Lowest energy at 2 flux quanta per cell in an oblique lattice with plane group p2

A spinless charge in the infinite plane has H = (−i∇ − A)² + V, with

V = 0.3 C₁ − 0.1 C₂
C₁ = cos x
C₂ = cos(2x − y)

The coordinates are the phases bᵢ·r of the cell's reciprocal basis, so ∇² = ∂x² + 0.5∂x∂y + 1.25∂y², with energies in units of ħ²b₁²/2m. Reciprocal vectors G = (h, j) have integer entries, and |G|² = h² + 0.5hj + 1.25j². Lengths are in units of 1/b₁. The field B = curl A is uniform, and B times the cell's area is 2π × 2. Bound the bottom E₀ of the spectrum.

Bounds are rounded outwards (lower ones down, upper ones up) unless marked ≈, and the factors exp(−X/2) and √(1 − exp(−X)) below are rounded up. Percentages come from the printed numbers.

The cell's area is 4π²/√1.1875, so B ≈ 0.3468702, and without V the Landau levels are (2n + 1)B. Term by term, V ≥ v = −(0.3×1 + 0.1×1) = −0.4. Hence E₀ ≥ B + v ≥ −0.054. By the diamagnetic inequality, E₀ is also at least its value with no field, which plane waves put above −0.045. To mix the two, let K = (−i∇ − A)² ≥ B and write H = 0.8K + (0.2K + V). The bracket is at least the bottom of −0.2∇² + V, which plane waves put above −0.150. So E₀ ≥ 0.8B − 0.150 ≥ 0.127, better than either.

Let P project on the lowest Landau level. It turns a wave exp(iG·r) into exp(−X/2) times a unitary, with X = |G|²/2B. These are the waves of V and V²:

wave | G² | sum of coefficients' sizes ≤ | X | exp(−X/2) ≤
C₁ | 1 | 1 | 1.44 | 0.487
C₂ | 4.25 | 1 | 6.13 | 0.047
C₃ = cos(x − y) | 1.75 | 1 | 2.52 | 0.284
C₄ = cos 2x | 4 | 1 | 5.77 | 0.056
C₅ = cos(3x − y) | 8.75 | 1 | 12.6 | 0.002
C₆ = cos(4x − 2y) | 17 | 1 | 24.5 | 0.001

So ‖PVP‖ ≤ 0.3×0.487 + 0.1×0.047 = 0.1508. Each wave leaks out of the level with amplitude √(1 − exp(−X)), so the squared coupling to higher levels is at most (0.3×0.874 + 0.1×0.999)² ≤ 0.1312. It's also at most ‖PV²P‖, and
V² = 0.05 − 0.03 C₃ + 0.045 C₄ − 0.03 C₅ + 0.005 C₆
makes that at most 0.05 + 0.03×0.284 + 0.045×0.056 + 0.03×0.002 + 0.005×0.001 ≤ 0.0612. The two blocks of H are at least B − 0.1508 ≥ 0.1960 and 3B + v ≥ 0.6406. The 2×2 matrix with that diagonal and squared coupling 0.0612 gives E₀ ≥ 0.085, which is no improvement. From above, the level's Gaussian state damps each wave by exp(−X). Centred at (1, 0)π, where C₁ ≈ −1.00 and C₂ ≈ 1.00, it gives E₀ ≤ 0.276.

The unitaries for (1, 0) and (0, 1) commute up to exp(±2πi × 1/2), so they reduce to 2×2 clock and shift matrices, times phases exp(iθ₁) and exp(iθ₂). Now let P keep N levels. At each θ, Ritz's method gives an upper bound. Any E < (2N + 1)B + v is a lower one if no eigenvalue falls below it on subtracting [PV²P − (PVP)²]/[(2N + 1)B + v − E] (Schur). The best state's energy is stationary in θ, so a grid of half-spacing δ misses it by at most ½Σ|V(G)|(|h| + |j|)²δ² ≈ 0.600δ², an allowance that the lower bounds include.

N | (2N + 1)B + v | E₀ ≥ | E₀ ≤ | width/(B − E₀) | allowance for θ | time
1 | 0.64 | 0.137 | 0.201 | 39% | 0.00051 | 0.6 s
2 | 1.33 | 0.173 | 0.201 | 17% | 0.00051 | 0.5 s
4 | 2.72 | 0.1831 | 0.1871 | 2.5% | 5.6×10⁻⁵ | 1.5 s
8 | 5.50 | 0.18425 | 0.18463 | 0.23% | 5.6×10⁻⁵ | 1.7 s
32 | 22.15 | 0.184320 | 0.184377 | 0.035% | 5.6×10⁻⁵ | 5.1 s

So 0.184320 ≤ E₀ ≤ 0.184377, and the lattice lowers the energy by between 0.162493 and 0.162551. The lowest level's upper bound alone finds 90% of the proved 0.162493. At other fields:

flux quanta | B | E₀ | B − E₀
0 | 0 | [−0.045, −0.044] | [0.044, 0.045]
1 | 0.1734 | [0.064, 0.065] | [0.108, 0.110]
2 | 0.3468702 | [0.184320, 0.184377] | [0.162493, 0.162551]
4 | 0.6937 | [0.477, 0.478] | [0.215, 0.217]